Zero-point isotope shift between ⁶Li¹⁹⁷Au and ⁷Li¹⁹⁷Au

The ¹Σ⁺ state of ⁶Li¹⁹⁷Au, not rotating, is modelled in cm⁻¹ on the whole line by

H = −3.4946 d²/dx² + V, V = 18360y² − 100y³ + 2100y⁴ − 400y⁵, y = 1 − e⁻ˣ < 1.

Here x = 1.1(r − 2.274) for a bond length r in Å, and the reduced mass 5.8369 u gives the kinetic coefficient K = 3.4946. V was fitted to CCSD(T)/def2-TZVPP energies from 1.92 to 2.90 Å (rms error 5 cm⁻¹ about its unrounded minimum) and made to keep a single well outside that range; the rounded numbers define H.

For ⁷Li¹⁹⁷Au (reduced mass 6.7747 u) V is the same and K = 3.0109. With E(K) the lowest eigenvalue, bound Δ = E(3.4946) − E(3.0109), and the rms spread of r in ⁶Li¹⁹⁷Au. All claims are about this model, not about experiment.

Bounds, including derived ones and any figure marked "at least", are rounded outwards (lower ones down, upper ones up). Percentages of Δ come from the printed bounds, and ⟨V⟩ is the printed upper bound less the kinetic energy.

Sturm's theorem gives V ≥ 18387(y − 2×10⁻⁵)² − 0.1, a Morse curve, so at each K used below

E(K) ≥ 0.99998√(18387K) − K/4 − 0.1.

This is 252.507 for ⁶Li¹⁹⁷Au and 234.432 for ⁷Li¹⁹⁷Au. The state exp(−px − be⁻ˣ) has kinetic energy Kp/2. For ⁶Li¹⁹⁷Au, p = 72.2 and b = 72.7 give 126.155060 and ⟨V⟩ ≈ 126.564898, so E ≤ 252.719958, with energy variance 0.4682. For ⁷Li¹⁹⁷Au, p = 77.8 and b = 78.3 give 117.124010 and ⟨V⟩ ≈ 117.493621, so E ≤ 234.617631, with energy variance 0.3408. From V ≥ 18400y² − 1, the next levels are at least 751.8 and 698.3. Temple's inequality subtracts 0.4682/499.08 and 0.3408/463.68, leaving the lower bounds 252.719019 and 234.616895.

Subtracting gives 17.88 ≤ Δ ≤ 18.29 with the Morse bound. But H is linear in K, so E(K) is concave, and the slope Δ/0.4837 lies between those of chords reaching a distance h further out on either side, to fictitious masses. Errors in E are then multiplied by 0.4837/h, while curvature costs more as h grows. With h = 0.5, the Morse formula gives E(3.9946) ≥ 269.91 and E(2.5109) ≥ 214.135, so

(269.91 − 252.719958)/0.5 ≤ Δ/0.4837 ≤ (234.617631 − 214.135)/0.5, or 16.6 ≤ Δ ≤ 19.9.

The table repeats this with three grades of bound on E, each also calculated at the fictitious masses. The last multiplies the trial state by a sextic in y (4 ms per mass), which gives [252.7195961, 252.7195963] and [234.6173484, 234.6173485] for the two real ones.

Δ from | Morse | Temple | Temple, 7 functions
subtraction | [17.88, 18.29] | [18.1013, 18.1031] | [18.1022476, 18.1022479]
h = 2 | [15.3, 23.9] | [15.4, 23.9] | [15.4, 23.9]
h = 0.5 | [16.6, 19.9] | [16.8, 19.7] | [16.8, 19.7]
h = 0.1 | [16.2, 19.9] | [17.3, 19.0] | [17.3, 19.0]
h = 0.03 | [13.9, 21.9] | [17.3, 18.9] | [17.4, 18.9]
h = 0.006 | [0, 34] | [17.3, 18.9] | [17.4, 18.9]

With the Morse bound, subtraction (2.3% of Δ) beats the best chords (18%, at h = 0.5). With Temple's, subtraction (0.0099% of Δ) beats the best chords (8.8%, at h = 0.03). With 7 functions, subtraction (1.7×10⁻⁶% of Δ) beats the best chords (8.3%, at h = 0.03). The table's best ends give 18.1022476 ≤ Δ ≤ 18.1022479 cm⁻¹. The harmonic rule √18360·(√3.4946 − √3.0109) = 18.1827 is too high by at least 0.080; less the Morse term 0.4837/4 it is 18.0618, too low by at least 0.040.

The slope dE/dK is ⟨−d²/dx²⟩. Chords to K = 3.4946 ± 0.003, with 11 functions, put it between 36.0675 and 36.0831, so Heisenberg's inequality gives Var x ≥ 1/(4·36.0831). In the other direction, the sum rule Σₙ(Eₙ − E₀)|x₀ₙ|² = 3.4946 gives Var x ≤ 3.4946/(E₁ − E₀). From V ≥ 18500y² − 4, E₂ ≥ 1245, and Lehmann's method with 10 functions proves E₁ − E₀ ≥ 500.729. Dividing by the scale 1.1 Å⁻¹, the rms spread of r in ⁶Li¹⁹⁷Au lies in [7.567, 7.595] pm. A grid solution has 7.581 pm, with 0.70% of the sum rule beyond n = 1 (both uncertified). The harmonic value 7.5505 pm is too low by at least 0.016 pm.

Gaps and ratios use the printed bounds unless stated. Intermediate decimals and uncertified values are each rounded from full precision.